Order of two Bloch levels at Γ in a body-centred cubic lattice with space group I4̄3d

A particle in the infinite continuum has H = −∇² + V, with

V = C₁ + 0.4 C₂
C₁ = cos 2x sin y cos z + cyclic
C₂ = sin 3x cos y + cos 3x sin z + cyclic

Lengths are in units of a/2π and energies of (2πħ/a)²/2m, for a cube of side a. Reciprocal vectors G = (h, j, l) have integer entries with h + j + l even, and |G|² = h² + j² + l².

At Bloch vector k = (0, 0, 0), sector A is even under (x, y, z) → (−y + 3π/2, −x + π/2, z + π/2), and odd under (y + π/2, −x + 3π/2, −z + π/2). Sector B is odd under (−y + 3π/2, −x + π/2, z + π/2), (x + π/2, −z + 3π/2, −y + π/2) and (y + π/2, x + π/2, z + π/2). Bound their lowest levels, E_A and E_B, and Δ = E_B − E_A. “+ cyclic” adds the two images, under x → y → z → x, of all the terms before it in its sum.

Bounds are rounded outwards (lower ones down, upper ones up), and each term in a sum's upper bound is rounded up. Percentages, and bounds on Δ for this V, come from the printed numbers.

Term by term V ≥ −(1×3 + 0.4×6) = −5.4, and subdividing the cell proves V ≥ v = −1.96.

Sector A has symmetrized waves of kinetic energy 2, 6, 6, …, of which twelve are needed.

function | kinetic energy t | mean square
f₁ = cos x cos z + sin y sin z | 2 | 1/2
f₂ = sin 2x cos y cos z − sin x sin 2y sin z | 6 | 1/4
f₃ = cos x sin y cos 2z | 6 | 1/8
f₄ = cos 2x sin 2z + cos 2y sin 2z | 8 | 1/2
f₅ = cos 3x sin y + cos x sin 3y | 10 | 1/2
f₆ = sin 3x sin 2y sin z + sin 2x cos 3y cos z | 14 | 1/4
f₇ = cos 3x sin y cos 2z − cos x sin 3y cos 2z | 14 | 1/4
f₈ = sin 2x cos y cos 3z + sin x sin 2y sin 3z | 14 | 1/4
f₉ = sin 4z | 16 | 1/2
f₁₀ = sin 4x cos y cos z + sin x sin 4y sin z | 18 | 1/4
f₁₁ = cos 4x sin 2z − cos 4y sin 2z | 20 | 1/2
f₁₂ = cos 2x sin 4z − cos 2y sin 4z | 20 | 1/2

C₁f₁ = (1/4) f₂ + (1/2) f₃ + (1/4) f₄ + (1/4) f₅ + (1/4) f₇ + (1/4) f₈
C₂f₁ = (1/2) f₂ + f₃ + (1/2) f₄ + (1/2) f₅ + (1/2) f₆ − (1/2) f₇ + (1/2) f₉ + (1/2) f₁₀ + (1/4) f₁₁ + (1/4) f₁₂
Vf₁ = 0.45 f₂ + 0.9 f₃ + 0.45 f₄ + 0.45 f₅ + 0.2 f₆ + 0.05 f₇ + 0.25 f₈ + 0.2 f₉ + 0.2 f₁₀ + 0.1 f₁₁ + 0.1 f₁₂

So f₁ has energy θ = 2, and squared couplings (after normalization) w₂ = 0.45²/2 = 0.10125, w₃ = 0.9²/4 = 0.2025, w₄ = 0.45² = 0.2025, w₅ = 0.45² = 0.2025, w₆ = 0.2²/2 = 0.02, w₇ = 0.05²/2 = 0.00125, w₈ = 0.25²/2 = 0.03125, w₉ = 0.2² = 0.04, w₁₀ = 0.2²/2 = 0.02, w₁₁ = 0.1² = 0.01 and w₁₂ = 0.1² = 0.01. W = V − v is nonnegative with mean 1.96 in f₁, so Cauchy–Schwarz gives W ≥ |Wf₁⟩⟨Wf₁|/⟨f₁, Wf₁⟩ (Aronszajn). This rank-one term lifts the lowest level of −∇² + v from 0.04 to at least E, for any E between that and the next level, 4.04, at which Σ w/(t + v − E) ≤ 1.96²/(E − 0.04) − 1.96. At E = 1.79 the left side is 0.30375/2.25 + 0.2025/4.25 + 0.2025/6.25 + 0.0525/10.25 + 0.04/12.25 + 0.02/14.25 + 0.02/16.25 ≤ 0.135 + 0.048 + 0.033 + 0.006 + 0.004 + 0.002 + 0.002 = 0.230 and the right is at least 0.235, so E_A ≥ 1.79. V averages 0 in f₃, so f₁ + u f₃ has energy (2 + 0.45 u + 1.5 u²)/(1 + 0.25 u²), and u = −0.22 gives E_A ≤ 1.96.

Sector B starts at t = 2, 4, 10, …, of which six are needed.

function | t | mean square
g₁ = sin(x + y) + sin(x − y) + cyclic | 2 | 3
g₂ = cos 2x + cos 2y + cos 2z | 4 | 3/2
g₃ = cos 2x cos 2y cos 2z | 12 | 1/8
g₄ = sin 3x sin 2y cos z + cos 3x sin y sin 2z + cyclic | 14 | 3/4
g₅ = sin 4x cos y sin z + cyclic | 18 | 3/8
g₆ = cos 4x cos 2y + cos 4x cos 2z + cyclic | 20 | 3/2

C₁g₁ = (1/2) g₂ − (3/2) g₃ + (1/2) g₄
C₂g₁ = g₂ + g₄ + 2 g₅ − (1/2) g₆
Vg₁ = 0.9 g₂ − 1.5 g₃ + 0.9 g₄ + 0.8 g₅ − 0.2 g₆

Here θ = 2, and w₂ = 0.9²/2 = 0.405, w₃ = 1.5²/24 = 0.09375, w₄ = 0.9²/4 = 0.2025, w₅ = 0.8²/8 = 0.08 and w₆ = 0.2²/2 = 0.02. Now W has mean 1.96, and E = 1.46 lies between 0.04 and 2.04. The sum is 0.405/0.58 + 0.09375/8.58 + 0.2025/10.58 + 0.08/14.58 + 0.02/16.58 ≤ 0.699 + 0.011 + 0.020 + 0.006 + 0.002 = 0.738, against 1.96²/1.42 − 1.96 ≥ 0.745, so E_B ≥ 1.46. V averages 0 in g₂, so g₁ + u g₂ has energy (2 + 0.9 u + 2 u²)/(1 + 0.5 u²), and u = −0.41 gives E_B ≤ 1.82.

So far −0.5 ≤ Δ ≤ 0.03, which leaves the order open. Now let P project on a sector's n functions of least kinetic energy, listed above or not. Ritz's upper bound ignores the rest. Schur's lower bound keeps the couplings to them, but lowers V to −1.96 among them. Aronszajn's lowers W = V + 1.96 ≥ 0 to WP(PWP)⁻¹PW, and also bounds the second level, which Temple's inequality needs.

sector | n | Ritz (upper) | Schur | Aronszajn | Temple | (upper − best lower)/splitting | time
A | 1 | 2.00 | 1.77 | 1.79 | 1.58 | 274% | 4 ms
A | 5 | 1.926 | 1.833 | 1.839 | 1.773 | 114% | 5 ms
A | 16 | 1.8635 | 1.8569 | 1.8570 | 1.8385 | 8.5% | 6 ms
A | 40 | 1.857795 | 1.857708 | 1.857709 | 1.857149 | 0.11% | 10 ms
A | 94 | 1.85771444 | 1.85771421 | 1.85771421 | 1.85771136 | 0.00030% | 25 ms
B | 1 | 2.00 | 1.36 | 1.46 | 0.91 | 706% | 4 ms
B | 3 | 1.815 | 1.775 | 1.776 | 1.634 | 51% | 4 ms
B | 7 | 1.7878 | 1.7804 | 1.7805 | 1.7412 | 9.5% | 5 ms
B | 16 | 1.781249 | 1.781208 | 1.781209 | 1.780692 | 0.052% | 5 ms
B | 36 | 1.78121143 | 1.78121113 | 1.78121113 | 1.78120514 | 0.00039% | 7 ms

Hence −0.07650331 ≤ Δ ≤ −0.07650278, and B is lower. Among all the levels at this k (uncertified), E_A is shared by bands 6 to 8 and E_B is band 5.

First-order perturbation theory gives Δ = 0, missing the splitting. Second order gives 2 − 0.30375/4 − 0.2025/6 − 0.2025/8 − 0.0525/12 − 0.04/14 − 0.02/16 − 0.02/18 ≈ 1.8554 for A, which is provably too low, by about 3.0% of |Δ|. For B it gives 2 − 0.405/2 − 0.09375/10 − 0.2025/12 − 0.08/16 − 0.02/18 ≈ 1.7651, which is provably too low, by about 21% of |Δ|.

With λV in place of V, the two unrounded second-order sums predict Δ ≈ −0.09027 λ².

λ | predicted | certified Δ
−1 | −0.0903 | [−0.0766, −0.0765]
0.25 | −0.00564 | [−0.00558, −0.00557]
0.5 | −0.0226 | [−0.0216, −0.0215]
1 | −0.0903 | [−0.0766, −0.0765]
2 | −0.361 | [−0.213, −0.212]
4 | −1.44 | [−0.373, −0.372]